Two-dimensional H₂⁺ at a bond length of 0.4 in an elliptical cavity, odd in z: a lower bound from the local energy, built term by term

An electron moves in the xz plane around two fixed nuclei on the z axis: A, of charge 1, at z = −0.2, and B, of charge 1, at z = 0.2. Its distances are a from A and b from B. A hard wall confines it to a + b ≤ 2. E is the lowest level that is odd in z. In atomic units, without the constant Coulomb energy between A and B,
  H = −∇²/2 + V, with V = −1/a − 1/b.
A large variational calculation gives E ≈ 1.71924 (computed). The task is to prove a lower bound without a basis set.

Use the elliptic coordinates λ = 5(a + b)/2 and μ = 5(a − b)/2, and let p = λ² − μ², so that 1 ≤ λ ≤ 5, −1 ≤ μ ≤ 1 and V = −10λ/p. The lowest state is unique and has no nodes beyond those that its symmetry forces, so it is χ times a function of λ and μ that is even in μ, where χ = z. As ∇²χ = 0, ∇²(χf) = χΔf, where Δf = ∇²f + 2∇χ·∇f/χ. Then
  |∇λ|² = 25(λ² − 1)/p, |∇μ|² = 25(1 − μ²)/p, ∇λ·∇μ = 0, Δλ = 75λ/p − 50/(λp), Δμ = 50/(μp) − 75μ/p.

The local energy of φ = χ exp(−S) is
  W = Hφ/φ = V + ΔS/2 − |∇S|²/2.
For any state ψ of this form, integration by parts gives ⟨ψ|H − W|ψ⟩ = ∫|∇ψ − ψ∇φ/φ|²/2 ≥ 0, so E ≥ inf W (Barta's inequality). Here S must be finite inside the region. It may have cusps, but no kink across a line, which would add a delta function to W. W is concave in the coefficients of S, so optimizing them is a convex problem with one constraint for each configuration, and only a few constraints are active. Adding a multiple of f to S changes W at the rate Δf/2 − ∇S·∇f. It can raise the best bound by at most its coefficient times the sum of these rates, weighted by the active constraints' Lagrange multipliers. Limits are for ε → 0⁺. Where W diverges, the constraint is that its leading coefficient is not negative, and the rates are those of that coefficient. The rates use the printed coefficients. Multipliers and optimized values are only computed. The multipliers add up to 1, apart from those where W diverges, and negligible ones are left out. “Proved” means that W ≥ the bound, with its denominators cleared, was verified rigorously for all configurations by Bernstein subdivision. Proved bounds are rounded down, and the gaps and their percentages come from the bounds and E as printed.

Start with S = αλ + β ln(5 − λ), for which
  W = −25α/(λp) + 5(15α − 4)λ/(2p) + 25β/(λp(5 − λ)) − 75βλ/(2p(5 − λ)) − 25β(λ² − 1)/(2p(5 − λ)²) − 25(α − β/(5 − λ))²(λ² − 1)/(2p).
With β = −0.3 and α = 0.73, E ≥ −2.4 is proved, which leaves a gap of 4.1 to the computed E.
At the optimum, the active constraints are:
  (1) λ = 3.9, μ = 1 (on the axis, 0.58 from B): multiplier 1
  (2) λ = 1 + ε, μ = 1 (at B): εW → 25α/4 − 25β/16 − 5, multiplier 2.5
Constraint (1) lies on μ = 1, where
  W = 25β/(λ(5 − λ)(λ² − 1)) − 75βλ/(2(5 − λ)(λ² − 1)) − 25β/(2(5 − λ)²) − 25α/(λ(λ² − 1)) + 5(15α − 4)λ/(2(λ² − 1)) − 25(α − β/(5 − λ))²/2.

Each new term comes from a scan of simple ones, with constants sized from the variational wave function. Every candidate in turn is added, with all the coefficients roughly optimized, and one is picked by how much of the gap it closes, with a penalty for a long Δf. The other candidates shown are sampled afterwards, favouring those that gain, but leaving out any that beat it or nearly tie. Pairs of the candidates shown are tried too, though some may be skipped. A pair is kept only if it looks clearly better than those tried that include the term picked and have no tiny coefficient. The search also tries dropping a term that it added earlier, or changing any constant in it. These tries are reported only when they are adopted.

Round 1. About 40 candidates are tried for a term γf, including these:
  f = λ², Δf = 50(4λ² − 3)/p.
  f = 1/λ², Δf = −50/(λ⁴p).
  f = ln(5 + λ²), Δf = (50(4λ² − 3)/(5 + λ²) + 100(λ² − λ⁴)/(5 + λ²)²)/p.
  f = 1/λ, Δf = −25/(λp).
  f = ln(20 + λ²), Δf = (50(4λ² − 3)/(20 + λ²) + 100(λ² − λ⁴)/(20 + λ²)²)/p.
  f = ln(2 + λ² − μ²), Δf = (100(λ² − μ² − λ⁴ + μ⁴)/(2 + λ² − μ²)² − 100(3 − 2λ² − 2μ²)/(2 + λ² − μ²))/p.
With all the coefficients optimized again:
  f | rates at (1), (2) | weighted sum | best γ | bound
  λ² | −94, 13 | −62 | −0.066 | 0.1
  1/λ² | 0.84, −13 | −32 | −0.21 | 0.8
  ln(5 + λ²) | −6.5, 2.1 | −1.3 | −2.4 | 0.5
  1/λ | 1.4, −6.3 | −14 | −0.44 | 1.2
  ln(20 + λ²) | −3.3, 0.60 | −1.8 | −2.7 | 0.7
  ln(2 + λ² − μ²) | −8.6, 13 | 24 | 0.033 | −1.7
Keep 1/λ, so that S = αλ + β ln(5 − λ) + γ/λ.
With γ = −0.44, β = −1 and α = 0.254, E ≥ 1.19 is proved, which leaves a gap of 0.53.
At the optimum, the active constraints are:
  (1) λ = 3.33, μ = 0 (in the midplane): multiplier 0.51
  (2) λ = 1.26, μ = 0 (in the midplane): multiplier 0.49
  (3) λ = 5 − ε, μ = 0 (at the wall, in the midplane): ε²W → −12β² − 12β, multiplier 0.051
Constraint (1) lies on μ = 0, where
  W = 25γ(λ² − 1)/λ⁵ + 25γ/λ⁵ − 25(2α + 3γ)/(2λ³) + 5(15α − 4)/(2λ) + 25β/(λ³(5 − λ)) − 75β/(2λ(5 − λ)) − 25β(λ² − 1)/(2λ²(5 − λ)²) − 25(γ/λ² − α + β/(5 − λ))²(λ² − 1)/(2λ²).

Round 2. About 35 candidates are tried for a term δf, including these:
  f = μ²/(2 + μ²), Δf = −300(3μ² − 2)/((2 + μ²)³(λ² − μ²)).
  f = μ²/(10 + λ), Δf = (50(3 − 4μ²)/(10 + λ) + 50μ²/(λ(10 + λ)²) − 75λμ²/(10 + λ)² + 50μ²(λ² − 1)/(10 + λ)³)/p.
  f = μ², Δf = 50(3 − 4μ²)/p.
  f = ln(λ), Δf = 25(2 − 1/λ²)/p.
  f = ln(20 + λ²).
With all the coefficients optimized again:
  f | rates at (1), (2), (3) | weighted sum | best δ | bound
  μ²/(2 + μ²) | 3.4, 24, 0 | 13 | 0.065 | 1.53
  μ²/(10 + λ) | 0.51, 4.2, 0 | 2.3 | 0.17 | 1.56
  μ² | 6.8, 47, 0 | 26 | 0.016 | 1.58
  ln(λ) | −3.9, 4.9, 0 | 0.41 | 0.12 | 1.22
  ln(20 + λ²) | −1.87, 1.52, 0 | −0.21 | −0.33 | 1.22
Keep μ², so that S = αλ + β ln(5 − λ) + γ/λ + δμ².
With δ = 0.016, γ = −0.38, β = −1 and α = 0.23, E ≥ 1.573 is proved, which leaves a gap of 0.15.
At the optimum, the active constraints are:
  (1) λ = 2.95, μ = 0.87 (0.42 from B): multiplier 0.8
  (2) λ = 1.21, μ = 0.86 (0.070 from B): multiplier 0.2
  (3) λ = 5 − ε, μ = 1 (at the wall, on the axis, 0.80 from B): ε²W → −25β²/2 − 25β/2, multiplier 0.11

Round 3. About 30 candidates are tried for a term ηf, including these:
  f = λ⁴, Δf = 100(6λ⁴ − 5λ²)/p.
  f = ln(2 + λ²), Δf = (50(4λ² − 3)/(2 + λ²) + 100(λ² − λ⁴)/(2 + λ²)²)/p.
  f = μ⁶, Δf = 150(7μ⁴ − 8μ⁶)/p.
  f = ln(3 + λ), Δf = (−50/(λ(3 + λ)) + 75λ/(3 + λ) − 25(λ² − 1)/(3 + λ)²)/p.
  f = μ²/(2 + μ²).
  f = λ².
  f = ln(2 − μ²), Δf = (50(4μ² − 3)/(2 − μ²) + 100(μ⁴ − μ²)/(2 − μ²)²)/p.
With all the coefficients optimized again:
  f | rates at (1), (2), (3) | weighted sum | best η | bound
  λ⁴ | 690, 300, 0 | 610 | 0.00013 | 1.637
  ln(2 + λ²) | −4.5, 16, 0 | −0.4 | −0.026 | 1.583
  μ⁶ | 5.0, 61, 0 | 16 | no gain (meaning under about 1% of what is left to gain)
  ln(3 + λ) | −1.28, 4.78, 0 | −0.068 | −0.12 | 1.581
  μ²/(2 + μ²) | −0.25, −2.3, 0 | −0.66 | no gain
  λ² | −8.8, 69, 0 | 6.8 | 0.0035 | 1.591
  ln(2 − μ²) | −0.65, −9.2, 0 | −2.4 | no gain
Keep λ⁴, so that S = αλ + β ln(5 − λ) + γ/λ + δμ² + ηλ⁴.
With η = 0.00013, δ = 0.0165, γ = −0.4, β = −0.999 and α = 0.2267, E ≥ 1.635 is proved, which leaves a gap of 0.084.
At the optimum, the active constraints are:
  (1) λ = 3.4, μ = 0.89 (0.50 from B): multiplier 0.619
  (2) λ = 1.29, μ = 0.86 (0.086 from B): multiplier 0.3
  (3) λ = 1.29, μ = 0.89 (0.080 from B): multiplier 0.08
  (4) λ = 4.86, μ = 1 (on the axis, 0.77 from B): multiplier 0.001

Round 4. About 25 candidates are tried for a term ζf, including these:
  f = ln(2 + μ) + ln(2 − μ), Δf = −50(12 − 17μ² + 2μ⁴)/((λ² − μ²)(μ² − 4)²).
  f = μ⁴/λ², Δf = 50(10μ²/λ² − μ⁴/λ⁴ − 12μ⁴/λ²)/p.
  f = λ/(1 + λ), Δf = −25(2 − 2λ − λ²)/(λ(1 + λ)²(λ² − μ²)).
  f = μ²/(1 + λ), Δf = (50(3 − 4μ²)/(1 + λ) + 50μ²/(λ(1 + λ)²) − 75λμ²/(1 + λ)² + 50μ²(λ² − 1)/(1 + λ)³)/p.
  f = 1/λ².
  f = ln(20 + λ² − μ²), Δf = (100(λ² − μ² − λ⁴ + μ⁴)/(20 + λ² − μ²)² − 100(3 − 2λ² − 2μ²)/(20 + λ² − μ²))/p.
With all the coefficients optimized again:
  f | rates at (1), (2), (3), (4) | weighted sum | best ζ | bound
  ln(2 + μ) + ln(2 − μ) | 0.055, −1.2, 0.68, 0.37 | −0.27 | no gain
  μ⁴/λ² | 0.77, 15, 8.2, 3.1 | 5.6 | no gain
  λ/(1 + λ) | −0.86, 2.0, 2.1, −5.3 | 0.23 | 0.38 | 1.686
  μ²/(1 + λ) | 0.59, −1.1, −3.9, 5.1 | −0.27 | no gain
  1/λ² | 1.1, 2.6, 2.7, 3.2 | 1.7 | 0.056 | 1.701
  ln(20 + λ² − μ²) | −2.2, 2.9, 3.4, −41 | −0.26 | −0.14 | 1.649
Keep 1/λ², so that S = αλ + β ln(5 − λ) + γ/λ + δμ² + ηλ⁴ + ζ/λ².
With ζ = 0.056, η = 0.0002, δ = 0.017, γ = −0.486, β = −0.9859 and α = 0.2137, E ≥ 1.6998 is proved, which leaves a gap of 0.019.
At the optimum, the active constraints are:
  (1) λ = 2.5, μ = 0.87 (0.33 from B): multiplier 0.81
  (2) λ = 1.14, μ = 0.86 (0.056 from B): multiplier 0.13
  (3) λ = 4.43, μ = 0.85 (0.72 from B): multiplier 0.06

Round 5. About 20 candidates are tried for a term κf, including these:
  f = ln(2 + μ²), Δf = (50(3 − 4μ²)/(2 + μ²) + 100(μ⁴ − μ²)/(2 + μ²)²)/p.
  f = 1/(2 + μ) + 1/(2 − μ), Δf = 600(5μ² − 4)/((λ² − μ²)(μ² − 4)³).
  f = ln(2 − μ²).
  f = μ⁶.
  f = ln(20 + λ² − μ²).
With all the coefficients optimized again:
  f | rates at (1), (2), (3) | weighted sum | best κ | bound
  ln(2 + μ²) | −0.29, −1.8, −0.025 | −0.47 | −0.00059 | 1.7008
  1/(2 + μ) + 1/(2 − μ) | 0.32, 4.4, 0.17 | 0.84 | 0.00041 | 1.7008
  ln(2 − μ²) | −0.94, −12, −0.42 | −2.3 | −0.00015 | 1.7008
  μ⁶ | 7.3, 78, 2.5 | 16 | 0.000020 | 1.7008
  ln(20 + λ² − μ²) | 0.234, 3.45, −9.50 | 0.068 | 0.10 | 1.7028
Keep ln(20 + λ² − μ²), so that S = αλ + β ln(5 − λ) + γ/λ + δμ² + ηλ⁴ + ζ/λ² + κ ln(20 + λ² − μ²).
With κ = 0.1, ζ = 0.07, η = 0.00019, δ = 0.022, γ = −0.5283, β = −0.9896 and α = 0.1882, E ≥ 1.7021 is proved, which leaves a gap of 0.017.
At the optimum, the active constraints are:
  (1) λ = 2.6, μ = 1 (on the axis, 0.32 from B): multiplier 0.72
  (2) λ = 1.26, μ = 0.8 (0.092 from B): multiplier 0.19
  (3) λ = 4.43, μ = 1 (on the axis, 0.69 from B): multiplier 0.06
  (4) λ = 1, μ = 0.75 (between A and B, 0.050 from B): multiplier 0.03
Constraint (4) lies on λ = 1, where
  W = 25δ + 5(20α − 5β − 20γ + 80δ − 40ζ + 80η − 16)/(8(1 − μ²)) − 75δμ²/(1 − μ²) − 25κ/((1 − μ²)(21 − μ²)) + 75κμ²/((1 − μ²)(21 − μ²)) − 25κ/(21 − μ²) − 50κμ²/(21 − μ²)² − 25(2δμ − 2κμ/(21 − μ²))²/2.

Round 6. About 19 candidates are tried for a term νf, including these:
  f = ln(5 + λ² − μ²), Δf = (100(λ² − μ² − λ⁴ + μ⁴)/(5 + λ² − μ²)² − 100(3 − 2λ² − 2μ²)/(5 + λ² − μ²))/p.
  f = ln(1.3 + μ) + ln(1.3 − μ), Δf = −5000(507 − 776μ² + 200μ⁴)/((100μ² − 169)²(λ² − μ²)).
  f = μ⁴, Δf = 100(5μ² − 6μ⁴)/p.
  f = ln(2 + μ) + ln(2 − μ).
With all the coefficients optimized again:
  f | rates at (1), (2), (3), (4) | weighted sum | best ν | bound
  ln(5 + λ² − μ²) | −1.3, 6.5, −17, 1.9 | −0.66 | −0.016 | 1.7095
  ln(1.3 + μ) + ln(1.3 − μ) | 6.3, −22, 1.9, −59 | −1.3 | −0.00024 | 1.7030
  μ⁴ | −8.7, 39, −2.7, 100 | 4.0 | 0.00014 | 1.7032
  ln(2 + μ) + ln(2 − μ) | 1.45, −4.41, 0.447, −14.6 | −0.21 | −0.0033 | 1.7032
Keep ln(5 + λ² − μ²), so that S = αλ + β ln(5 − λ) + γ/λ + δμ² + ηλ⁴ + ζ/λ² + κ ln(20 + λ² − μ²) + ν ln(5 + λ² − μ²).
With ν = −0.016, κ = 0.14, ζ = 0.075, η = 0.00017, δ = 0.0212, γ = −0.5412, β = −0.9933 and α = 0.187, E ≥ 1.709 is proved, which leaves a gap of 0.010.

In all, S = 0.187λ − 0.9933 ln(5 − λ) − 0.5412/λ + 0.0212μ² + 0.00017λ⁴ + 0.075/λ² + 0.14 ln(20 + λ² − μ²) − 0.016 ln(5 + λ² − μ²)
gives E ≥ 1.709. The gap is 0.25% of the first one. Optimized, all the terms give 1.7095, and leaving out one that was added earlier would give:
  without 1/λ: 1.580
  without μ²: 1.641
  without λ⁴: 1.630
  without 1/λ²: 1.668
  without ln(20 + λ² − μ²): 1.7006